A one-dimensional cluster A₃B₂ with contact forces

The real line holds three bosons A of mass 1 and two bosons B of mass 4. H = Σpᵢ²/2mᵢ + Σgᵢⱼδ(xᵢ − xⱼ) over ten pairs (ħ = 1), where g(AA) = −2, g(AB) = −2 and g(BB) = 1. Is A₃B₂ stable, and where is the bottom E of its spectrum?

Decimal bounds, including those on the margin of stability, are rounded outwards (lower ones down, upper ones up). Percentages come from the printed bounds.

A pair of reduced mass μ has the cusp exp(−κ|x|), with κ = −μg: κ(AA) = 2 × 1/2 = 1, κ(AB) = 2 × 4/5 = 8/5 and κ(BB) = −1 × 2 = −2. So A₂ is bound at −½ × 1 × 2 = −1 and AB is bound at −½ × 8/5 × 2 = −8/5.

Hall–Post: the internal kinetic energy is the sum of the pairs' relative ones with weights (mᵢ + mⱼ)/11, and each weight divides that pair's energy. Dropping the BB repulsion leaves E ≥ −3 × 1/(2/11) − 6 × (8/5)/(5/11) = −1881/50 = −37.6200.

Barta: E is at least the least Hψ/ψ of any positive ψ. The product ψ of the ten cusps cancels every δ, and decays in each gap at the rate a = Σκ of the pairs spanning it. With vᵢ = −∂ᵢ ln ψ/mᵢ, the six orderings up to reflection have
ordering | a | v | Hψ/ψ = −Σ½mv² | probability
AAABB | 26/5, 42/5, 48/5, 14/5 | −26/5, −16/5, −6/5, 17/10, 7/10 | −338/25 − 128/25 − 18/25 − 289/50 − 49/50 = −653/25 | 13/153
AABAB | 26/5, 42/5, 24/5, 14/5 | −26/5, −16/5, 9/10, 2, 7/10 | −338/25 − 128/25 − 81/50 − 2 − 49/50 = −581/25 | 26/153
AABBA | 26/5, 42/5, 24/5, 26/5 | −26/5, −16/5, 9/10, −1/10, 26/5 | −338/25 − 128/25 − 81/50 − 1/50 − 338/25 = −169/5 | 14/153
ABAAB | 26/5, 24/5, 24/5, 14/5 | −26/5, 1/10, 0, 2, 7/10 | −338/25 − 1/50 − 2 − 49/50 = −413/25 | 91/306
ABABA | 26/5, 24/5, 24/5, 26/5 | −26/5, 1/10, 0, −1/10, 26/5 | −338/25 − 1/50 − 1/50 − 338/25 = −677/25 | 49/612
BAAAB | 14/5, 24/5, 24/5, 14/5 | −7/10, −2, 0, 2, 7/10 | −49/50 − 2 − 2 − 49/50 = −149/25 | 169/612
The least value, in AABBA, proves E ≥ −169/5 = −33.8000. The probabilities go as 1/Πa, halved for ABABA and BAAAB with no separate mirror image, and averaging gives E ≤ −1529/85 ≤ −17.9882.

The v need not be a gradient. Squaring ∂ᵢ + mᵢvᵢ proves E ≥ −max Σ½mv² whenever the separation speeds of two neighbours, before and after their exchange, add up to at least −2g: 4 for AA, 4 for AB and −2 for BB. The optimum rounds to this, with v reversed and negated in mirror images.
ordering | v | Σ½mv²
AAABB | −4.93, −2.93, −0.93, 1.6, 0.6 | 22.71735
AABAB | −5.01, −3.01, 0.13, 1.6, 1.47 | 22.7157
AABBA | −4.49, −2.49, 0.87, −0.13, 4 | 22.7277
ABAAB | −4.89, −1.05, −0.19, 1.81, 1.86 | 22.73635
ABABA | −4.59, −0.64, 0, 0.64, 4.59 | 22.7065
BAAAB | −2.16, −2, 0, 2, 2.16 | 22.6624
In AABBA, for instance, AA has 2 × 2 = 4, AB has 3.36 + 0.64 = 4 with ABABA, BB has 2 × (−1) = −2 and BA has 4.13 − 0.13 = 4 with AABAB. Hence E ≥ −22.73635.

For an upper bound, let the rate in a gap depend freely on the two groups that it separates: a = 4.8 for A–A₂B₂, 5.4 for B–A₃B, 7.9 for A₂–AB₂, 6.9 for AB–A₂B and 9.5 for B₂–A₃.
ordering | probability, rounded to sum to 1 | v | Σ½mv² | contacts Σga
AAABB | 0.1411 | −4.8, −3.1, −1.6, 1.025, 1.35 | 23.35 | −9.6 − 15.8 − 19 + 5.4 = −39
AABAB | 0.1942 | −4.8, −3.1, 0.25, 1.5, 1.35 | 21.22 | −9.6 − 15.8 − 13.8 − 10.8 = −50
AABBA | 0.2185 | −4.8, −3.1, 0.25, 0.525, 4.8 | 28.52 | −9.6 − 15.8 + 6.9 − 9.6 = −28.1
ABAAB | 0.2223 | −4.8, −0.525, 0, 1.5, 1.35 | 16.84 | −9.6 − 13.8 − 13.8 − 10.8 = −48
ABABA | 0.1251 | −4.8, −0.525, 0, 0.525, 4.8 | 24.14 | −9.6 − 13.8 − 13.8 − 9.6 = −46.8
BAAAB | 0.0988 | −1.35, −1.5, 0, 1.5, 1.35 | 9.540 | −10.8 − 13.8 − 13.8 − 10.8 = −49.2
The unrounded entries give E ≤ −21.3861, and sums of 3, 8 and 24 such functions, with identical particles told apart and then symmetrized, give −21.4870, −21.8164 and −21.8622 (4.7 s).

Against E ≤ −21.8622, relative gaps are 72% for Hall–Post, 55% for Barta and 3.9% for the unrounded v, whose bound is −22.7191 (10 ms). Dropping the BB repulsion lowers that to −24.687. Uncertified, the optimum's multipliers (and the trial state) give probability 0.284 (0.233) to AABBA, 0.171 (0.209) to ABAAB and 0.193 (0.202) to AABAB, the trial state's three likeliest orderings, while ⟨δ⟩ is 2.32 (2.27) for AA, 2.74 (2.68) for AB and 1.39 (1.99) for BB.

The same bound on the fragments gives thresholds of at least −13.0366 for B + A₃B, at least −10.7473 for A + A₂B₂, at least −7.2137 for AB + A₂B, at least −4.6942 for A₂ + AB₂ and −4 for B₂ + A₃. So A₃B₂ is stable, by at least 8.8256, or about 40% of |E|.